Casimir bounds for a Heisenberg magnet on a graph of eight sites and nine bonds

Site i has spin sᵢ and spin vector Sᵢ (ħ = 1). Enclose the lowest eigenvalue E₀ of
  (a) H = 2S₁·S₂ + 2S₁·S₃ + S₂·S₄ + S₃·S₄ + 3S₄·S₅ + S₅·S₆ + S₅·S₇ + 2S₆·S₈ + 2S₇·S₈, with spin 1/2 on sites 1, 4, 5 and 8; 1 on sites 2, 3, 6 and 7
  (b) H = 3S₁·S₂ + 3S₁·S₃ + 3S₂·S₄ + 3S₃·S₄ + S₄·S₅ + 3S₅·S₆ + 3S₅·S₇ + 3S₆·S₈ + 3S₇·S₈, with all spins 1
  (c) H = S₁·S₂ + S₁·S₃ + S₂·S₄ + S₃·S₄ + 3S₄·S₅ + 2S₅·S₆ + 2S₅·S₇ + 3S₆·S₈ + 3S₇·S₈, with spin 1/2 on sites 1, 2, 3, 6, 7 and 8; 3/2 on sites 4 and 5
  (d) H = 2S₁·S₂ + 2S₁·S₃ + S₂·S₄ + S₃·S₄ + 2S₄·S₅ + S₅·S₆ + S₅·S₇ + 2S₆·S₈ + 2S₇·S₈, with spin 1 on sites 1 and 8; 3/2 on sites 2, 3, 6 and 7; 2 on sites 4 and 5

Bounds are rounded outwards (lower ones down, upper ones up). Percentages come from the rounded numbers as printed.

(a) Giving each term its own lowest eigenvalue, E₀ ≥ −57/4. Larger blocks can do better, and the addition of angular momenta solves some of them.

If the spins of two groups of sites add up to p ≥ q, the scalar product of their spin vectors is at least −q(p + 1). Allowing stars (a site with some of its neighbours), write H as the sum of the left sides in
  S₄·S₅ ≥ −(1/2)·(3/2) = −3/4
  2S₁·(S₂ + S₃) ≥ −2·(1/2)·3 = −3
  S₄·(S₂ + S₃ + S₅) ≥ −(1/2)·(7/2) = −7/4
  S₅·(S₄ + S₆ + S₇) ≥ −7/4
  2S₈·(S₆ + S₇) ≥ −3
The shared terms add up: 1 + 1 + 1 = 3 for S₄·S₅. So E₀ ≥ −41/4 = −10.25. Allowing bipartite blocks (two groups with every bond between them) gains nothing.

For an upper bound, take the state with
  S₂ + S₃ (spin 2) and S₁ + S₄ (spin 1) coupled to spin 1 down, with scalar product −3 and ⟨S₁ᶻ⟩ = ⟨S₄ᶻ⟩ = 1/4, ⟨S₂ᶻ⟩ = ⟨S₃ᶻ⟩ = −3/4
  S₆ + S₇ (spin 2) and S₅ + S₈ (spin 1) coupled to spin 1 up, with scalar product −3 and ⟨S₅ᶻ⟩ = ⟨S₈ᶻ⟩ = −1/4, ⟨S₆ᶻ⟩ = ⟨S₇ᶻ⟩ = 3/4
In a group of sites at its largest spin p, Sᵢ acts as sᵢ/p times the group's spin, and an inner bond gives sᵢsⱼ. The moments follow from a rule: if spins p and q are coupled to total spin S with Sᶻ = S, the first has the mean z component [S(S+1) + p(p+1) − q(q+1)]/(2S + 2). A bond between separate factors of the state gives ⟨Sᵢᶻ⟩⟨Sⱼᶻ⟩. This gives ⟨H⟩ = 2·(−3/4) + 2·(−3/4) − 3/4 − 3/4 + 3·(1/4)·(−1/4) − 3/4 − 3/4 + 2·(−3/4) + 2·(−3/4) = −147/16 = −9.1875.

Hence −10.25 ≤ E₀ ≤ −9.1875, a gap of 12% of the trial energy's depth below the spectrum's mean (at 0). Numerically (uncertified) E₀ ≈ −9.8470, so the upper bound has 62% of the slack.

(b) Term by term, E₀ ≥ −50.

Allowing stars, write H as the sum of the left sides in
  3S₁·(S₂ + S₃) ≥ −3·1·3 = −9
  2S₄·(S₂ + S₃) ≥ −2·1·3 = −6
  S₄·(S₂ + S₃ + S₅) ≥ −1·4 = −4
  3S₅·(S₆ + S₇) ≥ −9
  3S₈·(S₆ + S₇) ≥ −9
Here 2 + 1 = 3 for S₂·S₄, S₃·S₄. So E₀ ≥ −37. Allowing bipartite blocks gains nothing.

For an upper bound, take the state with
  S₂ + S₃ (spin 2) and S₁ + S₄ (spin 2) coupled to spin 0, with scalar product −6
  S₆ + S₇ (spin 2) and S₅ + S₈ (spin 2) coupled to spin 0, with scalar product −6
This gives ⟨H⟩ = 3·(−3/2) + 3·(−3/2) + 3·(−3/2) + 3·(−3/2) + 3·(−3/2) + 3·(−3/2) + 3·(−3/2) + 3·(−3/2) = −36.

Hence −37 ≤ E₀ ≤ −36, a gap of 2.8% of the trial energy's depth below the spectrum's mean (at 0). Numerically E₀ ≈ −36.1776, so the lower bound has 82% of the slack.

(c) Term by term, E₀ ≥ −99/4.

Allowing stars, write H as the sum of the left sides in
  S₁·(S₂ + S₃) ≥ −(1/2)·2 = −1
  S₄·(S₂ + S₃ + S₅) ≥ −(3/2)·(7/2) = −21/4
  2S₅·(S₄ + S₆ + S₇) ≥ −2·(3/2)·(7/2) = −21/2
  3S₈·(S₆ + S₇) ≥ −3·(1/2)·2 = −3
Here 1 + 2 = 3 for S₄·S₅. So E₀ ≥ −79/4 = −19.75. Allowing bipartite blocks gains nothing.

For an upper bound, take the state with
  S₁ + S₄ + S₆ + S₇ (spin 3) and S₂ + S₃ + S₅ + S₈ (spin 3) coupled to spin 0, with scalar product −12
This gives ⟨H⟩ = −1/3 − 1/3 − 1 − 1 + 3·(−3) + 2·(−1) + 2·(−1) + 3·(−1/3) + 3·(−1/3) = −53/3 ≤ −17.6666.

Hence −19.75 ≤ E₀ ≤ −17.6666, a gap of 12% of the trial energy's depth below the spectrum's mean (at 0). Numerically E₀ ≈ −19.0108, so the upper bound has 65% of the slack.

(d) Term by term, E₀ ≥ −50.

Allowing stars, write H as the sum of the left sides in
  2S₁·(S₂ + S₃) ≥ −2·1·4 = −8
  S₄·(S₂ + S₃ + S₅) ≥ −2·6 = −12
  S₅·(S₄ + S₆ + S₇) ≥ −12
  2S₈·(S₆ + S₇) ≥ −8
Here 1 + 1 = 2 for S₄·S₅. So E₀ ≥ −40. Allowing bipartite blocks gains nothing.

For an upper bound, take the state with
  S₁ + S₄ (spin 3) and S₂ + S₃ + S₅ (spin 5) coupled to spin 2 down, with scalar product −18 and ⟨S₁ᶻ⟩ = 2/3, ⟨S₂ᶻ⟩ = ⟨S₃ᶻ⟩ = −6/5, ⟨S₄ᶻ⟩ = 4/3, ⟨S₅ᶻ⟩ = −8/5
  S₆ + S₇ (spin 3) and S₈ coupled to spin 2 up, with scalar product −4 and ⟨S₆ᶻ⟩ = ⟨S₇ᶻ⟩ = 4/3, ⟨S₈ᶻ⟩ = −2/3
This gives ⟨H⟩ = 2·(−9/5) + 2·(−9/5) − 18/5 − 18/5 + 2·(−24/5) + (−8/5)·(4/3) + (−8/5)·(4/3) + 2·(−2) + 2·(−2) = −544/15 ≤ −36.2666.

Hence −40 ≤ E₀ ≤ −36.2666, a gap of 10% of the trial energy's depth below the spectrum's mean (at 0).